Masses 1, 1, 2, 2 and 5 with charges 1, 1, 1, 2 and 2 in a 3D trap, at coupling 0.2

In the 3D continuum (ħ = 1), with no exchange symmetry imposed,
H = p₁²/2 + p₂²/2 + p₃²/4 + p₄²/4 + p₅²/10 + r₁²/2 + r₂²/2 + r₃²/2 + r₄² + r₅² + 0.2/r₁₂ + 0.2/r₁₃ + 0.4/r₁₄ + 0.4/r₁₅ + 0.2/r₂₃ + 0.4/r₂₄ + 0.4/r₂₅ + 0.4/r₃₄ + 0.4/r₃₅ + 0.8/r₄₅.
Bound the lowest energy E.

Final and intermediate bounds are rounded outwards (lower ones down, upper ones up), with their coefficients rounded in the safe direction. Gaps come from the printed bounds.

1. No repulsion. Dropping the positive repulsion leaves independent oscillators, so E ≥ (3/2)(1 + 1 + √2/2 + 1 + √10/5) ≥ 6.509.

2. Tangents. By convexity in r², g/r ≥ 3g/(2d) − gr²/(2d³):
d = 2: 0.2/r₁₂ ≥ 0.15 − 0.025r₁₂²/2
d = 2: 0.2/r₁₃ ≥ 0.15 − 0.025r₁₃²/2
d = 1.7: 0.4/r₁₄ ≥ 0.3529 − 0.082r₁₄²/2
d = 1.6: 0.4/r₁₅ ≥ 0.375 − 0.098r₁₅²/2
d = 2: 0.2/r₂₃ ≥ 0.15 − 0.025r₂₃²/2
d = 1.7: 0.4/r₂₄ ≥ 0.3529 − 0.082r₂₄²/2
d = 1.6: 0.4/r₂₅ ≥ 0.375 − 0.098r₂₅²/2
d = 1.5: 0.4/r₃₄ ≥ 0.4 − 0.119r₃₄²/2
d = 1.4: 0.4/r₃₅ ≥ 0.4285 − 0.146r₃₅²/2
d = 1.3: 0.8/r₄₅ ≥ 0.9230 − 0.365r₄₅²/2
The potential is then at least 3.6573 + Σ Kᵢⱼrᵢ·rⱼ/2, with K = [0.77, 0.025, 0.025, 0.082, 0.098; 0.025, 0.77, 0.025, 0.082, 0.098; 0.025, 0.025, 0.685, 0.119, 0.146; 0.082, 0.082, 0.119, 1.352, 0.365; 0.098, 0.098, 0.146, 0.365, 1.293].

3. A sum of squares. For symmetric B and the mass matrix M, Σ ‖(∇ⱼ + (Br)ⱼ)ψ‖²/(2mⱼ) ≥ 0 says that the kinetic energy plus r·BM⁻¹Br/2 is at least (3/2)Σ Bᵢᵢ/mᵢ. B = [0.86, 0.01, 0.01, 0.05, 0.07; 0.01, 0.86, 0.01, 0.05, 0.07; 0.01, 0.01, 1.14, 0.08, 0.12; 0.05, 0.05, 0.08, 1.62, 0.27; 0.07, 0.07, 0.12, 0.27, 2.47] leaves
K − BM⁻¹B = [0.02802, 0.00552, 0.00692, −0.00618, −0.00483; 0.00552, 0.02802, 0.00692, −0.00618, −0.00483; 0.00692, 0.00692, 0.02892, 0.00112, 0.00612; −0.00618, −0.00618, 0.00112, 0.01702, 0.00112; −0.00483, −0.00483, 0.00612, 0.00112, 0.01937],
which is diagonally dominant, hence nonnegative. Dropping it, E ≥ 3.6573 + (3/2)(0.86 + 0.86 + 1.14/2 + 1.62/2 + 2.47/5) ≥ 9.048.

4. A Gaussian trial state. In exp(−r·Cr/20), ⟨pᵢ²⟩ = 0.15Cᵢᵢ, and each Cartesian component has the covariance 5C⁻¹. A component of rᵢⱼ has the variance σ² = 5(C⁻¹ᵢᵢ + C⁻¹ⱼⱼ − 2C⁻¹ᵢⱼ), and ⟨1/rᵢⱼ⟩ = √(2/π)/σ. Take C = [8, 0, 0, 1, 1; 0, 8, 0, 1, 1; 0, 0, 11, 1, 1; 1, 1, 1, 15, 3; 1, 1, 1, 3, 23], whose leading minors are 8, 64, 704, 10320, 228864, with C⁻¹ = [28960, 352, 256, −1760, −1056; 352, 28960, 256, −1760, −1056; 256, 256, 20992, −1280, −768; −1760, −1760, −1280, 15952, −1872; −1056, −1056, −768, −1872, 10320]/228864.
Kinetic energy: 0.075(8 + 8 + 11/2 + 15/2 + 23/5) = 2.52
Trap: (15/2)(28960 + 28960 + 20992 + 2·15952 + 2·10320)/228864 ≤ 4.3079
Repulsion: √(91545.6/π)·(0.2/√57216 + 0.2/√49440 + 0.4/√48432 + 0.4/√41392 + 0.2/√49440 + 0.4/√48432 + 0.4/√41392 + 0.4/√39504 + 0.4/√32848 + 0.8/√30016) ≤ 3.2502
So E ≤ 2.52 + 4.3079 + 3.2502 ≤ 10.079.

Result: 9.048 ≤ E ≤ 10.079. The gap is 28.9% of the trial energy's rise above step 1, 3.57.

Second case. With no exchange symmetry imposed,
H = p₁²/2 + p₂²/2 + p₃²/4 + p₄²/4 + p₅²/10 + r₁²/2 + r₂²/2 + r₃²/2 + r₄² + r₅² + 0.5/r₁₂ + 0.5/r₁₃ + 1/r₁₄ + 1/r₁₅ + 0.5/r₂₃ + 1/r₂₄ + 1/r₂₅ + 1/r₃₄ + 1/r₃₅ + 2/r₄₅.

1. No repulsion. Dropping the positive repulsion leaves independent oscillators, so E ≥ (3/2)(1 + 1 + √2/2 + 1 + √10/5) ≥ 6.50.

2. Tangents. By convexity in r², g/r ≥ 3g/(2d) − gr²/(2d³):
d = 2: 0.5/r₁₂ ≥ 0.375 − 0.063r₁₂²/2
d = 2: 0.5/r₁₃ ≥ 0.375 − 0.063r₁₃²/2
d = 2: 1/r₁₄ ≥ 0.75 − 0.125r₁₄²/2
d = 1.8: 1/r₁₅ ≥ 0.833 − 0.172r₁₅²/2
d = 2: 0.5/r₂₃ ≥ 0.375 − 0.063r₂₃²/2
d = 2: 1/r₂₄ ≥ 0.75 − 0.125r₂₄²/2
d = 2: 1/r₂₅ ≥ 0.75 − 0.125r₂₅²/2
d = 1.8: 1/r₃₄ ≥ 0.833 − 0.172r₃₄²/2
d = 1.7: 1/r₃₅ ≥ 0.882 − 0.204r₃₅²/2
d = 1.6: 2/r₄₅ ≥ 1.875 − 0.489r₄₅²/2
The potential is then at least 7.798 + Σ Kᵢⱼrᵢ·rⱼ/2, with K = [0.577, 0.063, 0.063, 0.125, 0.172; 0.063, 0.624, 0.063, 0.125, 0.125; 0.063, 0.063, 0.498, 0.172, 0.204; 0.125, 0.125, 0.172, 1.089, 0.489; 0.172, 0.125, 0.204, 0.489, 1.01].

3. A sum of squares. B = [0.74, 0.04, 0.04, 0.07, 0.13; 0.04, 0.77, 0.04, 0.08, 0.08; 0.04, 0.04, 0.96, 0.13, 0.19; 0.07, 0.08, 0.13, 1.42, 0.41; 0.13, 0.08, 0.19, 0.41, 2.08] leaves
K − BM⁻¹B = [0.02117, −0.00308, 0.00311, 0.00704, 0.00037; −0.00308, 0.02422, 0.00316, −0.00536, 0.00472; 0.00311, 0.00316, 0.01833, −0.00428, −0.00129; 0.00704, −0.00536, −0.00428, 0.02743, −0.00051; 0.00037, 0.00472, −0.00129, −0.00051, 0.01932],
which is diagonally dominant, hence nonnegative. Dropping it, E ≥ 7.798 + (3/2)(0.74 + 0.77 + 0.96/2 + 1.42/2 + 2.08/5) ≥ 12.47.

4. A Gaussian trial state. Take C = [7, 0, 1, 1, 2; 0, 7, 1, 1, 2; 1, 1, 9, 2, 2; 1, 1, 2, 13, 5; 2, 2, 2, 5, 18], whose leading minors are 7, 49, 427, 5285, 80507, with C⁻¹ = [12040, 539, −1057, −350, −1183; 539, 12040, −1057, −350, −1183; −1057, −1057, 9541, −1106, −518; −350, −350, −1106, 7098, −1771; −1183, −1183, −518, −1771, 5285]/80507.
Kinetic energy: 0.075(7 + 7 + 9/2 + 13/2 + 18/5) = 2.145
Trap: (15/2)(12040 + 12040 + 9541 + 2·7098 + 2·5285)/80507 ≤ 5.440
Repulsion: √(32202.8/π)·(0.5/√23002 + 0.5/√23695 + 1/√19838 + 1/√19691 + 0.5/√23695 + 1/√19838 + 1/√19691 + 1/√18851 + 1/√15862 + 2/√15925) ≤ 7.019
So E ≤ 2.145 + 5.440 + 7.019 ≤ 14.61.

Result: 12.47 ≤ E ≤ 14.61. The gap is 26.4% of the trial energy's rise above step 1, 8.11.

Third case. With no exchange symmetry imposed,
H = p₁²/2 + p₂²/2 + p₃²/4 + p₄²/4 + p₅²/10 + r₁²/2 + r₂²/2 + r₃²/2 + r₄² + r₅² + 1/r₁₂ + 1/r₁₃ + 2/r₁₄ + 2/r₁₅ + 1/r₂₃ + 2/r₂₄ + 2/r₂₅ + 2/r₃₄ + 2/r₃₅ + 4/r₄₅.

1. No repulsion. As in the last case.

2. Tangents. By convexity in r², g/r ≥ 3g/(2d) − gr²/(2d³):
d = 2.3: 1/r₁₂ ≥ 0.652 − 0.083r₁₂²/2
d = 2: 1/r₁₃ ≥ 0.75 − 0.125r₁₃²/2
d = 2.1: 2/r₁₄ ≥ 1.428 − 0.216r₁₄²/2
d = 2: 2/r₁₅ ≥ 1.5 − 0.25r₁₅²/2
d = 2.2: 1/r₂₃ ≥ 0.681 − 0.094r₂₃²/2
d = 2: 2/r₂₄ ≥ 1.5 − 0.25r₂₄²/2
d = 2: 2/r₂₅ ≥ 1.5 − 0.25r₂₅²/2
d = 2: 2/r₃₄ ≥ 1.5 − 0.25r₃₄²/2
d = 2: 2/r₃₅ ≥ 1.5 − 0.25r₃₅²/2
d = 2: 4/r₄₅ ≥ 3 − 0.5r₄₅²/2
The potential is then at least 14.011 + Σ Kᵢⱼrᵢ·rⱼ/2, with K = [0.326, 0.083, 0.125, 0.216, 0.25; 0.083, 0.323, 0.094, 0.25, 0.25; 0.125, 0.094, 0.281, 0.25, 0.25; 0.216, 0.25, 0.25, 0.784, 0.5; 0.25, 0.25, 0.25, 0.5, 0.75].

3. A sum of squares. B = [0.53, 0.05, 0.11, 0.16, 0.22; 0.05, 0.52, 0.07, 0.2, 0.22; 0.11, 0.07, 0.65, 0.22, 0.25; 0.16, 0.2, 0.22, 1.13, 0.44; 0.22, 0.22, 0.25, 0.44, 1.59] leaves
K − BM⁻¹B = [0.01407, 0.00097, −0.00115, −0.00066, 0.00349; 0.00097, 0.01797, −0.00365, −0.00206, 0.00189; −0.00115, −0.00365, 0.01605, 0.0006, 0.00125; −0.00066, −0.00206, 0.0006, 0.01703, 0.00478; 0.00349, 0.00189, 0.00125, 0.00478, 0.01953],
which is diagonally dominant, hence nonnegative. Dropping it, E ≥ 14.011 + (3/2)(0.53 + 0.52 + 0.65/2 + 1.13/2 + 1.59/5) ≥ 17.39.

4. A Gaussian trial state. Take C = [6, 1, 1, 2, 2; 1, 6, 1, 2, 2; 1, 1, 7, 2, 3; 2, 2, 2, 11, 6; 2, 2, 3, 6, 14], whose leading minors are 6, 35, 235, 2245, 22465, with C⁻¹ = [4104, −389, −280, −480, −265; −389, 4104, −280, −480, −265; −280, −280, 3610, −230, −595; −480, −480, −230, 2815, −1020; −265, −265, −595, −1020, 2245]/22465.
Kinetic energy: 0.075(6 + 6 + 7/2 + 11/2 + 14/5) = 1.785
Trap: (15/2)(4104 + 4104 + 3610 + 2·2815 + 2·2245)/22465 ≤ 7.325
Repulsion: √(8986/π)·(1/√8986 + 1/√8274 + 2/√7879 + 2/√6879 + 1/√8274 + 2/√7879 + 2/√6879 + 2/√6885 + 2/√7045 + 4/√7100) ≤ 11.832
So E ≤ 1.785 + 7.325 + 11.832 ≤ 20.95.

Result: 17.39 ≤ E ≤ 20.95. The gap is 24.6% of the trial energy's rise above step 1, 14.45.